A particle in a polyomino of 21 squares

· A B C D E F
G H I J K L ·
M N O P Q · ·
R S T U · · ·

A to U are unit squares. Bound the lowest eigenvalue λ of the continuum −∇² in the lettered region, with ψ = 0 on its walls. Then bound the probabilities of some well-occupied squares.

Bounds, including those on probabilities, are rounded outwards (lower ones down, upper ones up). Gaps and the probabilities' ranges come from the printed bounds.

Enlarging the region lowers λ, so the enclosing 7×4 box gives λ ≥ π²(1/49 + 1/16) ≥ 0.8182. Rounding it into a disc of the same area 21 also lowers it (Faber–Krahn), so λ ≥ 2.4048²π/21 ≥ 0.8651. Along a wall-to-wall chord of length ℓ, the kinetic energy is at least π²/ℓ² per unit probability. Summed over the axis-parallel chords through a point, 1/ℓ² is 1/36 + 1/16 = 13/144 in A, B, C, H, I and J; 1/25 + 1/16 = 41/400 in N, O and P; 1/16 + 1/16 = 1/8 in S, T and U; 1/36 + 1/9 = 5/36 in D, G and K; 1/25 + 1/9 = 34/225 in M and Q; 1/16 + 1/9 = 25/144 in R; and no less in E, F and L. So λ ≥ 13π²/144 ≥ 0.8910.

The inscribed 4×3 rectangle ABCDHIJKNOPQ gives λ ≤ 25π²/144 ≤ 1.714. A better trial state mixes the normalized ground states of four rectangles, each extended by zero: u₁ on ABCDHIJKNOPQ (4×3, level 1.714), u₂ on GHIJMNOPRSTU (4×3, level 1.714), u₃ on ABCDEHIJKL (5×2, level 2.863) and u₄ on GHIJKMNOPQ (5×2, level 2.863). Where they overlap, (∫uᵢuⱼ, ∫∇uᵢ·∇uⱼ) is (0.460, 0.163) for u₁u₂; (0.753, 1.13) for u₁u₃; (0.754, 1.12) for u₁u₄ and u₂u₄; (0.113, −0.388) for u₂u₃; (0.266, −0.598) for u₃u₄. These are rounded to the safe side, and ψ = 9u₁ + 10u₂ + 2u₃ − u₄ has ∫ψ² ≥ 270.712 and ∫|∇ψ|² ≤ 338.881, so λ ≤ 1.252.

Hersch's method gives each shared edge its own number p, and adds p∫ψ² over that edge to the energy on one side and −p∫ψ² on the other, which changes nothing in total. Each square then separates into intervals with these Robin coefficients at their ends (∞ at walls), and λ is at least the lowest square's level. The table gives each interval's two coefficients and its ground state, with rounded constants and coordinates measured within the square, and adds up the exact levels, each rounded down.

square | x ends: ground state | y ends: ground state | level ≥
A | (∞, −0.4): sin(1.26x) | (−1.16, ∞): sinh(0.704(1−y)) | 1.598 − 0.496 = 1.102
B | (0.4, 0.09): cos(0.671x − 0.54) | (−0.78, ∞): sin(0.795(1−y)) | 0.450 + 0.631 = 1.081
C | (−0.09, 0.49): cos(0.560x + 0.16) | (−0.73, ∞): sin(0.876(1−y)) | 0.313 + 0.767 = 1.080
D | (−0.49, 0.96): sinh(0.0186(1−x) + 0.019) | (−0.61, ∞): sin(1.04(1−y)) | −0.001 + 1.082 = 1.081
E | (−0.96, 2.98): sinh(0.714(1−x) + 0.24) | (−0.4, ∞): sin(1.26(1−y)) | −0.510 + 1.598 = 1.088
F | (−2.98, ∞): sinh(2.96(1−x)) | (∞, ∞): sin(πy) | −8.787 + 9.869 = 1.082
G | (∞, −1.33): sinh(1.03x) | (−0.16, ∞): sin(1.46(1−y)) | −1.058 + 2.136 = 1.078
H | (1.33, −0.34): sin(0.634x + 0.44) | (−0.11, 1.16): cos(0.821y + 0.13) | 0.401 + 0.674 = 1.075
I | (0.34, 0.14): cos(0.673x − 0.47) | (0.01, 0.78): cos(0.791y − 0.013) | 0.452 + 0.625 = 1.077
J | (−0.14, 0.59): cos(0.564x + 0.24) | (0.16, 0.73): cos(0.876y − 0.18) | 0.318 + 0.766 = 1.084
K | (−0.59, 1.62): sin(0.235(1−x) + 0.14) | (0.52, 0.61): cos(1.01y − 0.47) | 0.055 + 1.029 = 1.084
L | (−1.62, ∞): sinh(1.45(1−x)) | (∞, 0.4): sin(1.79y) | −2.107 + 3.206 = 1.099
M | (∞, −0.89): sin(0.568x) | (0.74, 0.16): cos(0.879y − 0.70) | 0.322 + 0.773 = 1.095
N | (0.89, −0.24): cos(0.598x − 0.98) | (0.76, 0.11): cos(0.855y − 0.73) | 0.357 + 0.730 = 1.087
O | (0.24, 0.24): cos(0.679x − 0.34) | (0.8, −0.01): cos(0.783y − 0.80) | 0.461 + 0.613 = 1.074
P | (−0.24, 1.07): sin(0.668(1−x) + 0.56) | (1.22, −0.16): sin(0.795y + 0.58) | 0.445 + 0.631 = 1.076
Q | (−1.07, ∞): sinh(0.461(1−x)) | (∞, −0.52): sin(1.14y) | −0.213 + 1.309 = 1.096
R | (∞, −0.88): sin(0.593x) | (∞, −0.74): sin(0.861y) | 0.351 + 0.740 = 1.091
S | (0.88, −0.21): cos(0.628x − 0.95) | (∞, −0.76): sin(0.828y) | 0.394 + 0.686 = 1.080
T | (0.21, 0.32): cos(0.711x − 0.29) | (∞, −0.8): sin(0.759y) | 0.504 + 0.576 = 1.080
U | (−0.32, ∞): sin(1.34(1−x)) | (∞, −1.22): sinh(0.831y) | 1.783 − 0.690 = 1.093

Hence λ ≥ 1.074, set by O. Subdividing tightens this. Each row below uses the optimal p on its grid for the lower bound, and Rayleigh–Ritz with piecewise biquadratic functions for the upper one. Graded parts grow as 1:3:5:… from both ends.

parts per side | numbers p | functions | lower | upper | gap/upper | time
1 | 31 | 63 | 1.081 | 1.132 | 4.5% | 10 ms
2 equal | 146 | 293 | 1.102 | 1.127 | 2.2% | 30 ms
4 equal | 628 | 1257 | 1.113 | 1.125 | 1.1% | 70 ms
8 equal | 2600 | 5201 | 1.1193 | 1.1242 | 0.44% | 0.4 s
8 graded | 2600 | 5201 | 1.1210 | 1.1239 | 0.26% | 0.3 s
16 graded | 10576 | 21153 | 1.12295 | 1.12373 | 0.069% | 1.5 s

The certificate's 1.074 closes 79% of the gap between the chords' 0.8910 and the upper bound 1.12373.

Add a potential ±v where the ground state has probability P. As a trial state it gives λ(±v) ≤ λ ± vP, so with λ ≤ 1.12373, Hersch's lower bounds on λ(+v) and λ(−v) confine P.

place | v | λ(+v) ≥ | λ(−v) ≥ | proved range of P | best trial state
I | 0.2 | 1.15564 | 1.08753 | 15.9% to 18.1% | 17.0%
O | 0.2 | 1.15478 | 1.08832 | 15.5% to 17.8% | 16.6%
J | 0.2 | 1.14714 | 1.09571 | 11.7% to 14.1% | 12.8%
N | 0.2 | 1.14275 | 1.10025 | 9.5% to 11.8% | 10.6%